Density-matrix bounds for HBeAlH₂ as the Be–Al bond stretches, (4e, 7o)

The model geometry is planar C2v, with these bond lengths in Å: Be–Al 2.35; Be–H1 1.36; Al–H2, Al–H3 1.60. Angles: Al–Be–H1 180°, H2–Al–Be 123°. From there Be–Al is set to r = 2, 2.35, 2.8, 3.4, 4, 4.7 and 5.9 Å, the pieces moving rigidly. At each point H is the Coulomb Hamiltonian of 4 electrons in the 7 natural orbitals of a ¹A₁ CASSCF/cc-pVDZ solution, with 8 inner orbitals (5 a₁, 1 b₁, 2 b₂) kept full. This finite model is defined by its integrals in double precision, and its lower bounds say nothing about the continuum.

Orbitals at 2.35 Å (C2v labels; main atomic weights; outer means beyond the valence shells):
1 (a₁): σ(Be–H1); H1 1s 69%, Be 2s 23%
2 (a₁): σ(Be–Al); Al 3p 39%, Be 2s 23%, Al 3s 23%
3 (b₁): π(Be–Al); Be 2p 39%, Al 3p 36%, non-valence 25%
4 (a₁): σ*(Be–Al, Be–H1); Be 2s 47%, H1 1s 24%
5 (a₁): σ*(Be–Al, Be–H1); Be 2p 72%, Al 3s 11%
6 (b₁): outer
7 (b₂): partly outer

E(r) is H's lowest singlet eigenvalue, in millihartree (mEh) from −258.251 hartree. The correlation energy will mean its depth below the restricted Hartree–Fock solution of H that is reached from Φ, the closed-shell determinant of these orbitals with most weight in that state. How do the lower bounds hold up along this path, and do MP2 or coupled cluster fall below them?

Energy bounds are rounded outwards (lower ones down, upper ones up), and MP2, CCSD and CCSD(T) energies towards E. The bounds' gaps, and the percentages that follow, come from the printed numbers.

⟨H⟩ is linear in the one- and two-electron density matrices (the moments), so its minimum under conditions that every state obeys is a lower bound, here certified in interval arithmetic. The minimizing moments are called the optimum. With annihilators a, occupations n = a†a and their total N, ⟨B†B⟩ ≥ 0 for any linear combination B of monomials aa (D), a†a† (Q) or a†a (G). For aaa (T1) or a†aa (T2), the three-electron terms cancel in ⟨B†B + BB†⟩ ≥ 0. The moments are spin-invariant, and obey the sum rules ⟨X(N − 4)⟩ = ⟨XS_z⟩ = 0 for X = 1 or a†a.

Full CI gives the trial state Ψ (¹A₁), which is numerically exact, so the gaps below are the lower bounds' own slack.
r | natural occupations | weight of Φ | correlation energy | E ≤
2 Å | 1.97 1.94 0.05 0.02 0.01 0.01 0.01 | 0.95 | 46.5 | −19.412
2.35 Å | 1.97 1.94 0.04 0.02 0.01 0.01 0.01 | 0.96 | 45.2 | −45.495
2.8 Å | 1.97 1.93 0.04 0.03 0.02 0.01 0.01 | 0.95 | 46.7 | −31.033
3.4 Å | 1.96 1.87 0.11 0.02 0.02 0.01 0.01 | 0.92 | 54.4 | 4.280
4 Å | 1.96 1.70 0.30 0.02 0.01 0.01 0.00 | 0.83 | 71.3 | 30.534
4.7 Å | 1.96 1.42 0.57 0.02 0.01 0.01 0.00 | 0.70 | 101 | 43.939
5.9 Å | 1.96 1.13 0.87 0.02 0.02 0.01 0.00 | 0.55 | 145 | 48.583

Lower bounds, with each gap as a share of the correlation energy:
r | DQ | DQG | DQG+T1 | DQG+T1+T2
2 Å | −48.3 (62%) | −20.178 (1.6%) | −19.950 (1.2%) | −19.422 (0.022%)
2.35 Å | −73.3 (62%) | −46.360 (1.9%) | −46.140 (1.4%) | −45.504 (0.020%)
2.8 Å | −57.7 (57%) | −32.081 (2.2%) | −31.827 (1.7%) | −31.043 (0.021%)
3.4 Å | −20.6 (46%) | 2.953 (2.4%) | 3.191 (2.0%) | 4.267 (0.024%)
4 Å | 6.8 (33%) | 28.631 (2.7%) | 29.262 (1.8%) | 30.515 (0.027%)
4.7 Å | 21.5 (22%) | 42.293 (1.6%) | 42.972 (0.96%) | 43.927 (0.012%)
5.9 Å | 26.6 (15%) | 47.177 (0.97%) | 47.772 (0.56%) | 48.578 (0.0034%)
mean seconds | 0.07 | 0.1 | 0.2 | 1.1

Next is the DQG optimum, uncertified. An eigenvalue is the least value of a condition's mean square over B with coefficients of norm 1 (– if above −10⁻⁵).
r | DQG gap | largest difference from Ψ's occupations | T1 eigenvalue | T2 eigenvalue | gap closed by T1
2 Å | 0.766 | 0.0015 | −0.0023 | −0.0094 | 30%
2.35 Å | 0.865 | 0.0014 | −0.0028 | −0.0096 | 25%
2.8 Å | 1.048 | 0.0019 | −0.0031 | −0.010 | 24%
3.4 Å | 1.327 | 0.0035 | −0.0027 | −0.0080 | 18%
4 Å | 1.903 | 0.0051 | −0.0038 | −0.0090 | 33%
4.7 Å | 1.646 | 0.0068 | −0.0033 | −0.0094 | 41%
5.9 Å | 1.406 | 0.0069 | −0.0036 | −0.0092 | 42%

At 2.35 Å, Ψ has the leading weights |2200000⟩ 0.955, |2020000⟩ 0.020, |0202000⟩ 0.0053 (digits are occupations of that point's natural orbitals, in order). The DQG optimum violates T2, for example on orbitals 2 [σ(Be–Al)], 3 [π(Be–Al)] and 7 [partly outer]. Take B₁ = a†₂↓a₇↑a₃↑ and B₂ = a†₃↓a₇↑a₂↑ (braces are anticommutators).
rounded mean of | Ψ | DQG
{B₁†, B₁} = (1−n₂↓)n₃↑n₇↑ + n₂↓(1−n₃↑)(1−n₇↑) = n₂↓ − n₂↓n₃↑ − n₂↓n₇↑ + n₃↑n₇↑ | 0.9672 | 0.9726
{B₂†, B₂} = n₂↑(1−n₃↓)n₇↑ + (1−n₂↑)n₃↓(1−n₇↑) | 0.0248 | 0.0187
{B₁†, B₂} = −[n₇↑ + (1−n₇↑)]a†₃↑a†₃↓a₂↓a₂↑ = −a†₃↑a†₃↓a₂↓a₂↑ | 0.1416 | 0.1398
In the last column the cross term's size exceeds the Cauchy–Schwarz limit √(0.9726×0.0187) = 0.1349. For B = B₁ − 6B₂, ⟨B†B + BB†⟩ = 0.9726 + 36×0.0187 − 12×0.1398 = −0.0318, against 0.1608 in Ψ. Alone, this 2×2 block gives E ≥ −46.358, closing 0.2% of the gap.

That optimum also violates T1, for example on orbitals 2 [σ(Be–Al)], 3 [π(Be–Al)], 4, 5 [σ*(Be–Al, Be–H1)] and 7 [partly outer]. Take B₁ = a₇↑a₅↓a₅↑, B₂ = a₇↑a₄↓a₄↑, B₃ = a₇↑a₃↓a₃↑ and B₄ = a₇↑a₂↓a₂↑.
rounded mean of | Ψ | DQG
{B₁†, B₁} = n₅↑n₅↓n₇↑ + (1−n₅↑)(1−n₅↓)(1−n₇↑) = 1 − n₅↑ − n₅↓ − n₇↑ + n₅↑n₅↓ + n₅↑n₇↑ + n₅↓n₇↑ | 0.98714 | 0.98761
{B₂†, B₂} = n₄↑n₄↓n₇↑ + (1−n₄↑)(1−n₄↓)(1−n₇↑) | 0.98403 | 0.98534
{B₃†, B₃} = n₃↑n₃↓n₇↑ + (1−n₃↑)(1−n₃↓)(1−n₇↑) | 0.97392 | 0.97935
{B₄†, B₄} = n₂↑n₂↓n₇↑ + (1−n₂↑)(1−n₂↓)(1−n₇↑) | 0.03150 | 0.02465
{B₁†, B₂} = [n₇↑ + (1−n₇↑)]a†₅↑a†₅↓a₄↓a₄↑ = a†₅↑a†₅↓a₄↓a₄↑ | 0.00305 | 0.00371
{B₁†, B₃} = [n₇↑ + (1−n₇↑)]a†₅↑a†₅↓a₃↓a₃↑ = a†₅↑a†₅↓a₃↓a₃↑ | 0.00803 | 0.00848
{B₁†, B₄} = [n₇↑ + (1−n₇↑)]a†₅↑a†₅↓a₂↓a₂↑ = a†₅↑a†₅↓a₂↓a₂↑ | −0.05520 | −0.05704
{B₂†, B₃} = [n₇↑ + (1−n₇↑)]a†₄↑a†₄↓a₃↓a₃↑ = a†₄↑a†₄↓a₃↓a₃↑ | 0.00481 | 0.00563
{B₂†, B₄} = [n₇↑ + (1−n₇↑)]a†₄↑a†₄↓a₂↓a₂↑ = a†₄↑a†₄↓a₂↓a₂↑ | −0.03110 | −0.04127
{B₃†, B₄} = [n₇↑ + (1−n₇↑)]a†₃↑a†₃↓a₂↓a₂↑ = a†₃↑a†₃↓a₂↓a₂↑ | −0.14161 | −0.13980
For B = 3B₁ + 2B₂ + 7B₃ + 49B₄, the last column gives ⟨B†B + BB†⟩ = 9×0.98761 + 4×0.98534 + 49×0.97935 + 2401×0.02465 + 12×0.00371 + 42×0.00848 − 294×0.05704 + 28×0.00563 − 196×0.04127 − 686×0.13980 = −0.20051, against 17.21364 in Ψ. Alone, this 4×4 block gains next to nothing.

At 4 Å, where the DQG gap is largest in mEh, Ψ has the leading weights |2200000⟩ 0.833, |2020000⟩ 0.144, |0202000⟩ 0.0052. The DQG optimum violates T2, for example on orbitals 1 [σ(Be–H1)], 2 [σ(Be–Al)] and 4 [σ*(Be–H1)]. Take B₁ = a†₂↓a₄↑a₁↑ and B₂ = a†₁↓a₂↑a₁↑.
rounded mean of | Ψ | DQG
{B₁†, B₁} = n₁↑(1−n₂↓)n₄↑ + (1−n₁↑)n₂↓(1−n₄↑) = n₂↓ − n₁↑n₂↓ + n₁↑n₄↑ − n₂↓n₄↑ | 0.0085 | 0.0037
{B₂†, B₂} = n₁↑(1−n₁↓)n₂↑ + (1−n₁↑)n₁↓(1−n₂↑) | 0.0009 | 0.0000
{B₁†, B₂} = [n₁↑ + (1−n₁↑)]a†₁↓a†₄↑a₂↓a₂↑ = a†₁↓a†₄↑a₂↓a₂↑ | −0.0002 | 0.0024
In the last column B₂ has a mean square of about zero, which by Cauchy–Schwarz leaves no room for such a cross term. For B = B₁ − 2B₂, ⟨B†B + BB†⟩ = 0.0037 + 4×0.0000 − 4×0.0024 = −0.0059, against 0.0129 in Ψ. Alone, this 2×2 block gives E ≥ 28.651, closing 1.1% of the gap.

That optimum also violates T1, for example on orbitals 1 [σ(Be–H1)], 2 [σ(Be–Al)], 3 [σ*(Be–Al)], 4 [σ*(Be–H1)] and 5 [Be 2pπ]. Take B₁ = a₅↑a₃↓a₃↑, B₂ = a₅↑a₂↓a₂↑, B₃ = a₅↑a₂↓a₁↑ and B₄ = a₅↑a₄↓a₁↑.
rounded mean of | Ψ | DQG
{B₁†, B₁} = n₃↑n₃↓n₅↑ + (1−n₃↑)(1−n₃↓)(1−n₅↑) = 1 − n₃↑ − n₃↓ − n₅↑ + n₃↑n₃↓ + n₃↑n₅↑ + n₃↓n₅↑ | 0.84502 | 0.84647
{B₂†, B₂} = n₂↑n₂↓n₅↑ + (1−n₂↑)(1−n₂↓)(1−n₅↑) | 0.14948 | 0.14738
{B₃†, B₃} = n₁↑n₂↓n₅↑ + (1−n₁↑)(1−n₂↓)(1−n₅↑) | 0.00340 | 0.00796
{B₄†, B₄} = n₁↑n₄↓n₅↑ + (1−n₁↑)(1−n₄↓)(1−n₅↑) | 0.00627 | 0.00517
{B₁†, B₂} = [n₅↑ + (1−n₅↑)]a†₃↑a†₃↓a₂↓a₂↑ = a†₃↑a†₃↓a₂↓a₂↑ | −0.35150 | −0.35060
{B₁†, B₃} = [n₅↑ + (1−n₅↑)]a†₃↑a†₃↓a₂↓a₁↑ = a†₃↑a†₃↓a₂↓a₁↑ | 0.00079 | −0.00204
{B₁†, B₄} = [n₅↑ + (1−n₅↑)]a†₃↑a†₃↓a₄↓a₁↑ = a†₃↑a†₃↓a₄↓a₁↑ | 0.00014 | 0.00091
{B₂†, B₃} = [n₂↓n₅↑ − (1−n₂↓)(1−n₅↑)]a†₂↑a₁↑ = −(1 − n₂↓ − n₅↑)a†₂↑a₁↑ | 0.00069 | 0.00475
{B₂†, B₄} = [n₅↑ + (1−n₅↑)]a†₂↑a†₂↓a₄↓a₁↑ = a†₂↑a†₂↓a₄↓a₁↑ | 0.00021 | −0.00242
{B₃†, B₄} = [n₁↑n₅↑ − (1−n₁↑)(1−n₅↑)]a†₂↓a₄↓ = −(1 − n₁↑ − n₅↑)a†₂↓a₄↓ | 0.00025 | 0.00138
For B = 2B₁ + 5B₂ − 3B₃ + 2B₄, the last column gives ⟨B†B + BB†⟩ = 4×0.84647 + 25×0.14738 + 9×0.00796 + 4×0.00517 − 20×0.35060 + 12×0.00204 + 8×0.00091 − 30×0.00475 − 20×0.00242 − 12×0.00138 = −0.02500, against 0.11490 in Ψ. Alone, this 4×4 block gives E ≥ 28.642, closing 0.6% of the gap.

At 5.9 Å, Ψ has the leading weights |2200000⟩ 0.551, |2020000⟩ 0.426, |0202000⟩ 0.0035. The DQG optimum violates T2, for example on orbitals 2 [σ(Be–Al)], 3 [σ*(Be–Al)] and 6 [partly outer]. Take B₁ = a†₆↓a₆↑a₃↑ and B₂ = a†₆↓a₆↑a₂↑.
rounded mean of | Ψ | DQG
{B₁†, B₁} = n₃↑n₆↑(1−n₆↓) + (1−n₃↑)(1−n₆↑)n₆↓ = n₆↓ + n₃↑n₆↑ − n₃↑n₆↓ − n₆↑n₆↓ | 0.0000 | 0.0000
{B₂†, B₂} = n₂↑n₆↑(1−n₆↓) + (1−n₂↑)(1−n₆↑)n₆↓ | 0.0000 | −0.0002
{B₁†, B₂} = [n₆↑(1−n₆↓) − (1−n₆↑)n₆↓]a†₃↑a₂↑ = (n₆↑ − n₆↓)a†₃↑a₂↑ | 0.0000 | 0.0009
The last column's −0.0002 for B₂ is already impossible, and the cross term makes it worse. For B = B₁ − B₂, ⟨B†B + BB†⟩ = 0.0000 − 0.0002 − 2×0.0009 = −0.0020, against 0.0000 in Ψ. Alone, this 2×2 block, the better of two tried, gives E ≥ 47.226, closing 3.5% of the gap.

MP2, CCSD (iterated from the CISD amplitudes) and CCSD(T) are floating-point values for the same H, on the restricted Hartree–Fock solution that Φ relaxes to. A value below a lower bound is marked with the first rung that shows it. Unmarked values lie above E.
r | HOMO–LUMO gap (hartree) | MP2 | CCSD | CCSD(T)
2 Å | 0.51 | −2.7 | −19.362 | −19.392
2.35 Å | 0.50 | −29.6 | −45.440 | −45.474
2.8 Å | 0.46 | −14.2 | −30.945 | −31.000
3.4 Å | 0.39 | 26.0 | 4.48 | 4.353
4 Å | 0.29 | 63.2 | 31.50 | 30.87
4.7 Å | 0.21 | 93.3 | 45.74 | 44.29
5.9 Å | 0.14 | 108.0 | 51.1 | 48.32 < DQG+T1+T2
CCSD(T) is below this H's exact energy at 5.9 Å, by at least 48.578 − 48.32 = 0.258 mEh (0.18% of the correlation energy).

One point's lower bound and another's upper bound enclose E(5.9 Å) − E(2.35 Å), which the trial energies put at 94.078.
conditions | at least | at most | width over that
DQG | 47.177 − (−45.495) = 92.672 | 48.583 − (−46.360) = 94.943 | 2.4%
DQG+T1 | 47.772 − (−45.495) = 93.267 | 48.583 − (−46.140) = 94.723 | 1.5%
DQG+T1+T2 | 48.578 − (−45.495) = 94.073 | 48.583 − (−45.504) = 94.087 | 0.015%
DQG proves that 2.35 Å is the lowest of these points in this orbital space, whereas DQ cannot rule out 2 Å or 2.8 Å.